Ground-state bootstrap of coupled anharmonic modes

On the whole of ℝ³, with ħ = 1, H = ½(p_x² + p_y² + p_z²) + V and
  V = −x² + x⁴ + 2y² + 0.1y⁴ + 0.5z² + z⁴ − 2x²z + 0.25x³z − 0.1xyz².
Bound the ground energy E₀ on both sides.

Bounds, including derived ones, are rounded outwards (lower ones down, upper ones up). Widths, growth factors and percentages come from the printed numbers.

The partial derivatives of V are
  V_x = 4x³ + 0.75x²z − 0.1yz² − 4xz − 2x
  V_y = −0.1xz² + 0.4y³ + 4y
  V_z = 0.25x³ − 0.2xyz + 4z³ − 2x² + z
Stationarity, ⟨[H, O]⟩ = 0, gives
  O = xp_x: ⟨p_x²⟩ = 4⟨x⁴⟩ + 0.75⟨x³z⟩ − 0.1⟨xyz²⟩ − 4⟨x²z⟩ − 2⟨x²⟩
  O = yp_y: ⟨p_y²⟩ = −0.1⟨xyz²⟩ + 0.4⟨y⁴⟩ + 4⟨y²⟩
  O = zp_z: ⟨p_z²⟩ = 0.25⟨x³z⟩ − 0.2⟨xyz²⟩ + 4⟨z⁴⟩ − 2⟨x²z⟩ + ⟨z²⟩
  O = p_x: 4⟨x³⟩ + 0.75⟨x²z⟩ − 0.1⟨yz²⟩ − 4⟨xz⟩ − 2⟨x⟩ = 0
  O = p_y: −0.1⟨xz²⟩ + 0.4⟨y³⟩ + 4⟨y⟩ = 0
So E₀ = ⟨ε⟩, with ε = 3x⁴ + 0.75x³z − 0.3xyz² + 0.3y⁴ + 3z⁴ − 5x²z − 2x² + 4y² + z².

Every state has ⟨O†O⟩ ≥ 0, and the ground state also has ⟨O†[H, O]⟩ ≥ 0, as O cannot lower its energy. For O = ∂_x + W, with a polynomial W, these are ⟨P⟩ ≥ 0 and ⟨N⟩ ≥ 0, where
  P = xV_x + W² − W_x, N = ½V_xx − 2WV_x + 0.5|∇W|², and likewise in the other variables.

From below:
  O = ∂_x + 0.5x + 0.2z − 0.1x² + 0.1z²: P₁ = 4.01x⁴ + 0.75x³z − 0.02x²z² − 0.1xyz² + 0.01z⁴ − 0.1x³ − 4.04x²z + 0.1xz² + 0.04z³ − 1.75x² + 0.2xz + 0.04z² + 0.2x − 0.5
  O = ∂_y + 2y: P₂ = −0.1xyz² + 0.4y⁴ + 8y² − 2
  O = ∂_z + 0.1x + 1.3z − x² − 0.1xz + 0.9z²: P₃ = x⁴ + 0.45x³z − 1.79x²z² − 0.2xyz² − 0.18xz³ + 4.81z⁴ − 0.2x³ − 4.62x²z − 0.08xz² + 2.34z³ + 0.01x² + 0.26xz + 2.69z² + 0.1x − 1.8z − 1.3
  ε − 0.5P₁ − 0.5P₂ − 0.5P₃ = 0.495x⁴ + 0.15x³z + 0.905x²z² − 0.1xyz² + 0.09xz³ + 0.1y⁴ + 0.59z⁴ + 0.15x³ − 0.67x²z − 0.01xz² − 1.19z³ − 1.13x² − 0.23xz − 0.365z² − 0.15x + 0.9z + 1.9
This equals 1.2 + vᵀGv, where the positive pivots of G's Gaussian elimination show that it is a sum of squares:
  v = (z², yz, y², xz, x², z, x, 1), G = [0.59, 0, −0.031, 0.045, 0.4, −0.595, 0.035, −0.51; 0, 0.062, 0, −0.05, 0, 0, 0, 0; −0.031, 0, 0.1, 0, 0, 0, 0, 0; 0.045, −0.05, 0, 0.105, 0.075, −0.04, 0.01, −0.089; 0.4, 0, 0, 0.075, 0.495, −0.345, 0.075, −0.58; −0.595, 0, 0, −0.04, −0.345, 0.655, −0.026, 0.45; 0.035, 0, 0, 0.01, 0.075, −0.026, 0.03, −0.075; −0.51, 0, 0, −0.089, −0.58, 0.45, −0.075, 0.7], pivots ≈ 0.59, 0.062, 0.098, 0.061, 0.19, 0.025, 0.015, 0.0086
Hence E₀ ≥ 1.2.

From above:
  O = ∂_x + 3.1x + 0.1z: N₄ = −24.8x⁴ − 5.45x³z − 0.15x²z² + 0.62xyz² + 0.02yz³ + 24.8x²z + 0.8xz² + 18.4x² + 1.15xz − 2z + 3.81
  O = ∂_y + 2.1y: N₅ = 0.42xyz² − 1.68y⁴ − 16.2y² + 4.205
  O = ∂_z + 0.1x + 2.9z: N₆ = −0.05x⁴ − 1.45x³z + 0.04x²yz + 1.16xyz² − 0.8xz³ − 23.2z⁴ + 0.4x³ + 11.6x²z − 0.1xy − 0.2xz + 0.2z² + 4.71
  −ε − 0.13N₄ − 0.25N₅ − 0.17N₆ + 0.02V_x + 0.01V_y − 0.07V_z = 0.2325x⁴ + 0.205x³z − 0.0068x²yz + 0.0195x²z² − 0.0828xyz² + 0.136xz³ + 0.12y⁴ − 0.0026yz³ + 0.944z⁴ − 0.0055x³ − 0.181x²z + 0.014xyz − 0.105xz² + 0.004y³ − 0.002yz² − 0.28z³ − 0.252x² + 0.017xy − 0.1955xz + 0.05y² − 1.034z² − 0.04x + 0.04y + 0.19z − 2.34725
This is −2.86 plus a sum of squares, whose exact Gram matrix has size 9.
Hence E₀ ≤ 2.86.

Give weight 1 to x, y and z and weight 2 to each momentum. Both conditions, for all O up to a total weight, and stationarity, for products of two such O, form a semidefinite program in the moments. Its least and greatest ⟨H⟩ bound E₀, and its duals are checked exactly. The width between the bounds is relative to the zero-point energy, E₀ − min V ≈ 3.31.

constraints | free moments | lower | upper | width | seconds
⟨V⟩ with position moments only | 34 | −1.3161 | none | — | 0.03
weight 2, without ⟨O†[H, O]⟩ ≥ 0 | 28 | 1.32 | none | — | 0.04
weight 2 (13 operators) | 46 | 1.32 | 2.60 | 0.39 | 0.08
weight 3 (32 operators) | 134 | 1.968 | 2.18 | 0.064 | 2
weight 4 (71 operators) | 263 | 1.98983 | 2.002 | 0.0037 | 29

Trial states give E₀ ≤ 2.068 (Hartree product) and E₀ ≤ 1.99011 (24 oscillator states a variable). The bootstrap's upper bound passes the first at weight 4.

With constraints left out at weight 3, each bound's distance from the opposite end of the best interval, [1.98983, 1.99011], grows by the factor in brackets:

restriction | lower | upper
no O above weight 2 mixes three variables | 1.968 (×1.0) | 2.18 (×1.0)
⟨O†[H, O]⟩ ≥ 0 only to weight 2, stationarity kept | 1.32 (×30) | 2.60 (×3.2)
⟨O†O⟩ only to weight 2 | 1.32 (×30) | 2.50 (×2.7)
no O of weight 3 acts on x | 1.40 (×27) | 2.38 (×2.1)
no O of weight 3 acts on z | 1.71 (×13) | 2.54 (×2.9)

The same constraints bound other means. The further columns are uncertified.

mean of | certified at weight 3 | a loose optimum at weight 2, without ⟨O†[H, O]⟩ ≥ 0 | Hartree product state
x | [−0.45, 0.08] | −0.10 | −0.054
y | [−0.0052, −0.0003] | −0.0037 | −0.00038
z | [0.21, 0.39] | 0.44 | 0.24
x² | [0.44, 0.77] | 1.04 | 0.46
y² | [0.24145, 0.24168] | 0.25 | 0.24
z² | [0.312, 0.411] | 0.45 | 0.30
xy | [0.0030, 0.0077] | 0.0099 | 0 within 10⁻⁴
yz | [−0.0037, −0.0006] | −0.0033 | 0 within 10⁻⁴
xz | [−0.23, −0.02] | −0.17 | −0.013

The variance of z is at least 0.159, so the dipole sum rule makes its polarizability at least 4 × 0.159² ≥ 0.101. A Gaussian with variances 0.38, 0.24 and 0.24, centred at (−0.03, 0, 0.19), gives E₀ ≤ 2.141, above the best upper bound by 4.6% of the zero-point energy. The harmonic approximation min V + ½Σω, with min V ≈ −1.316 and ω ≈ 1.99, 2.23, 4.19, gives 2.889, which is provably too high.